Vibrational levels v = 0 to 5 of ⁹Be¹²¹Sb

The ⁴Σ⁻ state of ⁹Be¹²¹Sb, not rotating and with electron spin ignored, is modelled in cm⁻¹ on the whole line by

H = −4.522 d²/dx² + V, V = 10790y² + 1200y³ − 600y⁴ − 1000y⁵ + 500y⁶, y = 1 − e⁻ˣ < 1.

Here x = 1.5(r − 2.405) for a bond length r in Å, and the reduced mass 8.387 u gives the kinetic coefficient K = 4.522. V was fitted to B3LYP/def2-TZVPP energies from 2.08 to 3.00 Å (rms error 3 cm⁻¹ about its unrounded minimum) and made to keep a single well outside that range; the rounded numbers define H.

Enclose the eigenvalues E₀ < … < E₅. Could a single Morse curve have these 6 levels? All claims are about this model, not about experiment.

Bounds, including derived ones and any figure marked "at least", are rounded outwards (lower ones down, upper ones up). Unless stated otherwise, widths and differences come from the printed numbers.

A lower bound on E₅ from a trial function needs one on E₆ first. The Morse curve M = 10570(y + 0.013)² − 44 lies under V, since V − M ≈ 42.21 − 274.8y + 220y² + 1200y³ − 600y⁴ − 1000y⁵ + 500y⁶ is never negative for y ≤ 1 (Sturm's theorem). Its levels, 442.9373(v + ½) − 4.522(v + ½)² − 44, are lower bounds by the min–max principle: E₀ ≥ 176.3, E₁ ≥ 610.2, E₂ ≥ 1035.0, E₃ ≥ 1450.8, E₄ ≥ 1857.6, E₅ ≥ 2255.3 and E₆ ≥ 2644.0.

As trial functions take φ_v = exp(−(48.5 − v)x − 48.7e⁻ˣ) L_v^(97 − 2v)(97.4e⁻ˣ), with L a Laguerre polynomial. They are the eigenfunctions of a Morse curve close to 10725(y + 0.00616)², and their mean energies ε and variances σ² are rational. Kato's inequalities, ε − σ²/(β − ε) ≤ E_v ≤ ε + σ²/(ε − α) for E_(v−1) ≤ α < ε < β ≤ E_(v+1), pass each level's best bound so far to its neighbour. Going down, the first step is 2301.029 − 414.3/(2644.0 − 2301.029) for E₅. Going up from E₀ ≤ 219.90, the first step is 652.974 + 201.7/433.074 for E₁.

v | ε | σ² | lower | upper
0 | 219.898 | 103.8 | 219.65 | 219.90
1 | 652.974 | 201.7 | 652.49 | 653.44
2 | 1077.699 | 175.0 | 1077.27 | 1078.12
3 | 1493.997 | 154.1 | 1493.61 | 1494.37
4 | 1901.797 | 219.6 | 1901.24 | 1902.34
5 | 2301.029 | 414.3 | 2299.82 | 2302.07

Lehmann's method uses all functions at once: if (H − λ)(H − 2644.0) is negative on a j-dimensional space, at least j levels lie between λ and 2644.0, and as at most 6 lie below that, E_(6−j) > λ. Take exp(−(43.5 + k)x − 48.7e⁻ˣ) for k = 0, …, N − 1, which span φ₀ to φ₅ at N = 6. With Ritz values from above, the widths, in parts per million of the fundamental (433.3 cm⁻¹), are as follows. The first row is the table above, and the others are taken before rounding. Only the first row's time includes optimizing the exponents.

functions | E₀ | E₁ | E₂ | E₃ | E₄ | E₅ | time
one each | 580 | 2200 | 2000 | 1800 | 2500 | 5200 | 600 ms
N = 6 | 0.061 | 3.4 | 50 | 210 | 540 | 2300 | 7 ms
N = 10 | <0.001 | <0.001 | <0.001 | 0.0041 | 0.036 | 4.7 | 9 ms
N = 14 | <0.001 | <0.001 | <0.001 | <0.001 | <0.001 | <0.001 | 10 ms

Combining the same 6 functions divides the width by 9500 for E₀, and by 2.3 for E₅. For v = 1 and 2, ε is provably below E_v (by up to 0.064), so the mean alone would have been a false upper bound. The best of these enclosures for ⁹Be¹²¹Sb, rounded outwards, are:

v | E_v | E_v − 2E_(v−1) + E_(v−2)
0 | [219.67566, 219.67567] | –
1 | [652.98242, 652.98243] | –
2 | [1077.76262, 1077.76263] | [−8.52658, −8.52654]
3 | [1493.99180, 1493.99181] | [−8.55104, −8.55100]
4 | [1901.64058, 1901.64059] | [−8.58042, −8.58038]
5 | [2300.67541, 2300.67542] | [−8.61397, −8.61393]

A Morse spectrum has equal second differences, so these levels are not one. Extrapolating it from the lowest three gives 10E₂ − 15E₁ + 6E₀ for v = 5. That lies in [2300.94371, 2300.94402], and is too high by at least 0.26 cm⁻¹.

Gaps and ratios use the printed bounds unless stated. Intermediate decimals and uncertified values are each rounded from full precision.